19 strictly correlated dipoles in a dome-shaped dot with a power-law core

In the continuous plane, 19 dipoles have a density ρ that is the sum of a part ∝ (1 + r²/4)⁻⁴, holding 4, and a part ∝ (1 − r²/100)² for r < 10, holding 15. Pairs at distance d repel with w = 1/d³. V is the least mean repulsion of any plan, a joint distribution of the 19 positions with density ρ.

Bounds on V are rounded outwards (lower ones down, upper ones up), and percentages come from the printed numbers unless stated otherwise.

A first bound uses only ∫r²ρ = 4·2 + 15·25 = 383. As Σ_{i<j} d² = 19Σ|r_i|² − |Σr_i|², the mean d² of the 171 pairs is at most (1/9)·383 ≈ 42.6, and since w is falling and convex in d², V is at least 171 times w at that d²: V ≥ 0.61.

Upper bounds. The mean number N(r) within r is 1, 2, … at r = 0.576, 0.882, 1.18, 1.52, 1.91, 2.33, 2.76, 3.17, 3.58, 3.97, 4.36, 4.74, 5.13, 5.54, 5.97, 6.44, 6.99, 7.71. Cut ρ into 1900 thin annuli of equal weight, deal them into 100 equally likely configurations, optimize each one's angles and rotate it at random. Placing dipoles at N(r) = t, 1 + t, 2 + t, … for 0 < t < 1 gives V ≤ 6.2472, the zigzag t, 2 − t, 2 + t, 4 − t, 4 + t, … gives 5.9130, and annealing the deal gives 5.8306 (12 s).

Lower bounds. Suppose w ≥ g = u(r) + u(r′) + Σ_{l≤L} K_l(r, r′) cos lθ at all radii and mutual angles θ, where each kernel K_l is positive semidefinite. Summed over all pairs and self-pairs, its term is a sum of squared multipole moments, which average at least those of ρ (zero for l > 0). So V ≥ 18∫ρu + ½∬ρρK₀ − ½Σ∫ρK_l(r, r). A semidefinite program finds g in 20 radial splines, and interval arithmetic checks it everywhere, lowering it slightly where needed. Gaps to the best plan are relative to its repulsion:
L | unknowns | V ≥ | gap | time | g at r = r′ = 3.8
0 | 210 | 2.7003 | 54% | 5 s | 0.00228
1 | 420 | 4.5814 | 21% | 10 s | 0.00635 + 0.00756 cos θ
2 | 630 | 5.3353 | 8.5% | 12 s | 0.01200 + 0.01739 cos θ + 0.00766 cos 2θ
3 | 840 | 5.6430 | 3.2% | 13 s | 0.01861 + 0.02885 cos θ + 0.01681 cos 2θ + 0.00660 cos 3θ
4 | 1050 | 5.7473 | 1.4% | 22 s | 0.02431 + 0.03815 cos θ + 0.02413 cos 2θ + 0.01225 cos 3θ + 0.00423 cos 4θ
6 | 1470 | 5.8019 | 0.49% | 27 s | 0.03104 + 0.04941 cos θ + 0.03338 cos 2θ + 0.01954 cos 3θ + 0.00964 cos 4θ + 0.00369 cos 5θ + 0.00086 cos 6θ
8 | 1890 | 5.8070 | 0.40% | 51 s | 0.03153 + 0.05030 cos θ + 0.03421 cos 2θ + 0.02026 cos 3θ + 0.01024 cos 4θ + 0.00415 cos 5θ + 0.00121 cos 6θ + 0.00023 cos 7θ + 0.00003 cos 8θ
12 | 2730 | 5.8078 | 0.39% | 93 s | 0.03157 + 0.05029 cos θ + 0.03408 cos 2θ + 0.02016 cos 3θ + 0.01023 cos 4θ + 0.00421 cos 5θ + 0.00125 cos 6θ + 0.00024 cos 7θ + 0.00009 cos 8θ + 0.00014 cos 9θ + 0.00015 cos 10θ + 0.00009 cos 11θ + 0.00002 cos 12θ

So 5.8078 ≤ V ≤ 5.8306. What follows is uncertified. In the best plan, multipole fluctuations account for 7% of the unrounded gap (l = 0), 9% (l = 1), 6% (l = 2), 3% (l = 3) and 3% (l = 6). The rest is any other l, w − g on the plan's pairs, and discretization.

The bound's derivative approximates the Kantorovich potential v = δV/δρ; a trap −v would balance the repulsion. The last three columns are averages over the best plan, for a dipole at r and for the count within r:
r | N(r) | ρ | v − v(8.7) | outward force | distance to nearest neighbour | count's variance
0.24 | 0.19 | 1.0 | 4.42 | 1.8 | 1.1 | 0.2
0.43 | 0.59 | 0.94 | 4.00 | 2.7 | 1.1 | 0.2
1.1 | 2.73 | 0.47 | 2.20 | 2.3 | 1.2 | 0.3
1.7 | 4.48 | 0.24 | 1.21 | 1.1 | 1.5 | 0.5
2.6 | 6.64 | 0.14 | 0.584 | 0.38 | 2.0 | 0.5
3.4 | 8.56 | 0.12 | 0.361 | 0.20 | 2.4 | 0.4
4.2 | 10.59 | 0.098 | 0.237 | 0.13 | 2.8 | 1.2
4.9 | 12.41 | 0.083 | 0.164 | 0.088 | 3.1 | 0.4
5.7 | 14.38 | 0.065 | 0.104 | 0.062 | 3.4 | 1.1
6.7 | 16.49 | 0.044 | 0.0525 | 0.041 | 3.8 | 0.4
8.1 | 18.39 | 0.017 | 0.0109 | 0.021 | 4.5 | 0.3
8.7 | 18.78 | 0.0085 | 0 | 0.016 | 4.9 | 0.2

How closely the rounded series for g follow w at r = r′ = 3.8:
θ | w | L = 1 | L = 2 | L = 4 | L = 12
15° | 1.02439 | 0.01365 | 0.03543 | 0.09283 | 0.12968
30° | 0.13139 | 0.01290 | 0.03089 | 0.06730 | 0.08207
45° | 0.04065 | 0.01170 | 0.02430 | 0.03839 | 0.03994
60° | 0.01822 | 0.01013 | 0.01687 | 0.01696 | 0.01768
75° | 0.01010 | 0.00831 | 0.00987 | 0.00674 | 0.00991
90° | 0.00644 | 0.00635 | 0.00434 | 0.00441 | 0.00643
105° | 0.00456 | 0.00439 | 0.00087 | 0.00432 | 0.00456
120° | 0.00351 | 0.00257 | −0.00053 | 0.00331 | 0.00345
150° | 0.00253 | −0.00020 | 0.00077 | 0.00122 | 0.00252
180° | 0.00228 | −0.00121 | 0.00227 | 0.00227 | 0.00226

Each program's dual is a relaxed pair distribution. In any plan 19 + 2⟨Σ_{i<j} cos lθ⟩ is a mean square, but these distributions need to keep it nonnegative only for l ≤ L:
l | L = 1 | L = 2 | L = 4 | L = 12 | plan
1 | 0.6 | 0.3 | 0.2 | 0.5 | 0.4
2 | −313 | 2.0 | 0.4 | 0.3 | 0.2
3 | 68 | −284 | 4 | 1.8 | 1.9
4 | 332 | 91 | 2.3 | 7 | 6
5 | −60 | 32 | −185 | 5 | 7
6 | −264 | 267 | 107 | 30 | 37